Energy bounds for the spin-½ transverse-field Ising chain with bonds from the substitution A → AAB, B → AAA

An infinite chain has spins Sₙ of length ½ (ħ = 1). A bond of type A adds −0.25 SˣₙSˣₙ₊₁ to H, and one of type B adds −SˣₙSˣₙ₊₁. Each site adds −0.25 Sᶻₙ. The letters are those of the infinite word that A → AAB, B → AAA generates. Bound the ground-state energy per site, e.

Bounds are rounded outwards (lower ones down, upper ones up). Gaps come from the printed bounds.

The word begins AABAABAAAAABAABAAAAABAAB. The letter counts transform by [[2, 3], [1, 0]], with leading eigenvalue 3, so A and B have frequencies 3/4 and 1/4. Counting longer words in the substituted ones gives theirs likewise. Share each term equally among the windows of three spins that hold it. H is the sum of the windows' operators, so e is at least the mean of their lowest levels.

bonds | frequency | operator | lowest level
AA | 1/2 | −0.125 Sˣ₁Sˣ₂ − 0.125 Sˣ₂Sˣ₃ − (1/12) Sᶻ₁ − (1/12) Sᶻ₂ − (1/12) Sᶻ₃ | −0.1367
AB | 1/4 | −0.125 Sˣ₁Sˣ₂ − 0.5 Sˣ₂Sˣ₃ − (1/12) Sᶻ₁ − (1/12) Sᶻ₂ − (1/12) Sᶻ₃ | −0.1998
BA | 1/4 | −0.5 Sˣ₁Sˣ₂ − 0.125 Sˣ₂Sˣ₃ − (1/12) Sᶻ₁ − (1/12) Sᶻ₂ − (1/12) Sᶻ₃ | −0.1998

So e ≥ −0.1683.

On four spins equal shares give −0.1655. Shares may depend on the word, if they still add up along the chain. These optimized and rounded ones do better:

bonds | frequency | operator | lowest level
AAA | 1/4 | −0.06 Sˣ₁Sˣ₂ − 0.12 Sˣ₂Sˣ₃ − 0.07 Sˣ₃Sˣ₄ − 0.12 Sᶻ₂ − 0.12 Sᶻ₃ − 0.01 Sᶻ₄ | −0.1335
AAB | 1/4 | −0.06 Sˣ₁Sˣ₂ − 0.14 Sˣ₂Sˣ₃ − 0.32 Sˣ₃Sˣ₄ − 0.12 Sᶻ₂ − 0.1 Sᶻ₃ − 0.05 Sᶻ₄ | −0.1798
ABA | 1/4 | −0.04 Sˣ₁Sˣ₂ − 0.36 Sˣ₂Sˣ₃ − 0.05 Sˣ₃Sˣ₄ − 0.08 Sᶻ₂ − 0.08 Sᶻ₃ − 0.01 Sᶻ₄ | −0.1329
BAA | 1/4 | −0.32 Sˣ₁Sˣ₂ − 0.14 Sˣ₂Sˣ₃ − 0.07 Sˣ₃Sˣ₄ − 0.06 Sᶻ₁ − 0.12 Sᶻ₂ − 0.12 Sᶻ₃ − 0.01 Sᶻ₄ | −0.1949

So e ≥ −0.1603.

From above, cut the chain into blocks in symmetrized ground states, so that cut bonds average to zero. For example, open blocks have ground energies −0.258 for A, −0.354 for B, −0.524 for AAA, −0.622 for AAB and −0.623 for ABA. Optimized cuts give e ≤ −0.1521 for blocks of up to 2 spins, −0.1552 for 4, −0.1563 for 6, −0.1567 for 8, −0.1570 for 10, −0.1572 for 12 and −0.1573 for 14. With up to six, the main blocks are ABAAB (42% of the spins), ABAAA (21%) and AAAAB (20%). After 6 substitutions A and B become blocks of 729 and 729 spins that tile the chain with the frequencies of A and B. On them, matrix-product states of bond dimension 16 have energies of at most −115.229 and −115.229, so the mean energy over the mean length gives e ≤ −0.15806.

In the optimized lower bounds below, each window may pass to the next any operator on their common spins, which can beat the shares printed above. A gap is the distance to −0.15806, as a fraction of |e| ≈ 0.15806.

spins | words | equal shares | gap | optimized | gap | time
3 | 3 | −0.1683 | 6.5% | −0.1629 | 3.1% | 0.07 s
4 | 4 | −0.1655 | 4.7% | −0.1597 | 1.0% | 0.1 s
5 | 6 | −0.1639 | 3.7% | −0.15882 | 0.48% | 0.3 s
6 | 8 | −0.1629 | 3.1% | −0.15858 | 0.33% | 2 s

Hence −0.15858 ≤ e ≤ −0.15806. The lower bound comes from the optimized windows of six spins in this table, by a separate certificate that is not printed.